A wire network of seven cells at flux 1/5 per square

· 1 · ·
· 1 2 3
4 1 5 ·
6 7 · ·

Equal digits mark the unit squares of one cell, and thin wires follow the cells' outlines. With f = 1/5 flux quanta per square, bound the lowest eigenvalue λ of (−i d/ds − a)², where a is the vector potential along a wire and junctions are Kirchhoff. In a superconductor, λ sets the Little–Parks shift of Tc.

Bounds are rounded outwards (lower ones down, upper ones up). Percentages come from the printed bounds.

From the picture's lower left corner, the junctions are at A(2, 3), B(3, 3), C(1, 2), D(2, 2), E(3, 2), F(0, 1), G(1, 1), H(2, 1), I(1, 0). A ring of length P whose flux is δ from an integer costs at least (2πδ/P)². Share out each wire's kinetic energy among rings:

cells enclosed | wires | P | flux | level | share | share×level ≥
1 | AC AD CG DH GH | 8 | 3/5 | π²/100 | 1/2 | 0.0493
3 | BE BE′ | 4 | 1/5 | π²/100 | 1/2 | 0.0493
5 | DE DH EH | 4 | 1/5 | π²/100 | 1/2 | 0.0493
2, 3 | AB AD BE′ DE | 6 | 2/5 | 4π²/225 | 1/2 | 0.0877
4, 6 | CF CG FI GI | 6 | 2/5 | 4π²/225 | 1/2 | 0.0877
6, 7 | FG FI GH HI | 6 | 2/5 | 4π²/225 | 1/2 | 0.0877
1, 2, 4, 5, 7 | AB AC BE CF EH FG GI HI | 14 | 7/5 | 4π²/1225 | 1/2 | 0.0161

No wire's shares may exceed 1 in all, and each wire collects share×level from every ring through it. The phase θ is for later.

wire | cells beside it | ℓ | θ = 2πf∫x dy | share used | cost per probability
AB | 2 | 1 | 0 | 1 | 0.0877 + 0.0161 = 0.1038
AC | 1 | 4 | 0 | 1 | 0.0493 + 0.0161 = 0.0654
AD | 1, 2 | 1 | −4π/5 | 1 | 0.0493 + 0.0877 = 0.1370
BE | 2, 3 | 1 | −6π/5 | 1 | 0.0493 + 0.0161 = 0.0654
BE′ | 3 | 3 | −8π/5 | 1 | 0.0493 + 0.0877 = 0.1370
CF | 4 | 2 | 0 | 1 | 0.0877 + 0.0161 = 0.1038
CG | 1, 4 | 1 | −2π/5 | 1 | 0.0493 + 0.0877 = 0.1370
DE | 2, 5 | 1 | 0 | 1 | 0.0493 + 0.0877 = 0.1370
DH | 1, 5 | 1 | −4π/5 | 1 | 0.0493 + 0.0493 = 0.0986
EH | 5 | 2 | −6π/5 | 1 | 0.0493 + 0.0161 = 0.0654
FG | 4, 6 | 1 | 0 | 1 | 0.0877 + 0.0161 = 0.1038
FI | 6 | 2 | 0 | 1 | 0.0877 + 0.0877 = 0.1754
GH | 1, 7 | 1 | 0 | 1 | 0.0493 + 0.0877 = 0.1370
GI | 6, 7 | 1 | −2π/5 | 1 | 0.0877 + 0.0161 = 0.1038
HI | 7 | 2 | −4π/5 | 1 | 0.0877 + 0.0161 = 0.1038

The cheapest wire bounds the whole, so λ ≥ 0.0654, set by AC, BE and EH. From above, London's trial state has constant modulus. If its phase winds (1, 0, 0, 0, 0, 0, 0) times around the cells, its loop currents 2πj obey Kirchhoff's equations, with lengths as resistances and winding − flux as the source:

8j₁ − j₂ − j₄ − j₅ − j₇ = 1 − 3/5
−j₁ + 4j₂ − j₃ − j₅ = −1/5
−j₂ + 4j₃ = −1/5
−j₁ + 4j₄ − j₆ = −1/5
−j₁ − j₂ + 4j₅ = −1/5
−j₄ + 4j₆ − j₇ = −1/5
−j₁ − j₆ + 4j₇ = −1/5

Thus j ≈ (0.01485, −0.08041, −0.07010, −0.06718, −0.06639, −0.08359, −0.06718), and Σj×(right side) ≈ 0.09291. Times 4π², over the total length 24, this gives λ ≤ 0.1529. The windings (0, 0, 0, 0, 0, 0, 0) give the next-lowest value, 0.3484.

Solving on each wire gives an exact count. The levels below k² number Σ⌊kℓ/π⌋ plus the negative pivots of the Hermitian matrix with diagonal Σ cot kℓ and off-diagonals −Σexp(iθ)/sin kℓ.

Here every kℓ is below π, so only the pivots count.

k | pivots, A to I | count
0.3754 | 5.14, 4.11, 3.41, 5.51, 2.40, 4.00, 4.99, 2.46, 0.00040 | 0
0.3755 | 5.14, 4.10, 3.41, 5.50, 2.40, 4.00, 4.99, 2.46, −0.0069 | 1

The count gives 0.140925 ≤ λ ≤ 0.141001. The rings reach 46% of that upper bound, and London's exceeds it by 8.4%.

The three methods at this and other fields:

flux f | rings' bound, best shares | λ | London's bound | windings
1/16 | 0.0196 | 0.0332 to 0.0333 | 0.0341 | (0, 0, 0, 0, 0, 0, 0)
1/8 | 0.0523 | 0.0976 to 0.0977 | 0.106 | (1, 0, 0, 0, 0, 0, 0)
3/16 | 0.0804 | 0.130 to 0.131 | 0.139 | (1, 0, 0, 0, 0, 0, 0)
1/5 | 0.0700 | 0.140925 to 0.141001 | 0.153 | (1, 0, 0, 0, 0, 0, 0)
1/4 | 0.0685 | 0.190 to 0.191 | 0.239 | (1, 0, 0, 0, 0, 0, 0)
3/8 | 0.0986 | 0.238 to 0.239 | 0.420 | (1, 1, 0, 0, 0, 1, 0)
1/2 | 0.133 | 0.249 to 0.250 | 0.486 | (2, 1, 0, 0, 0, 1, 0)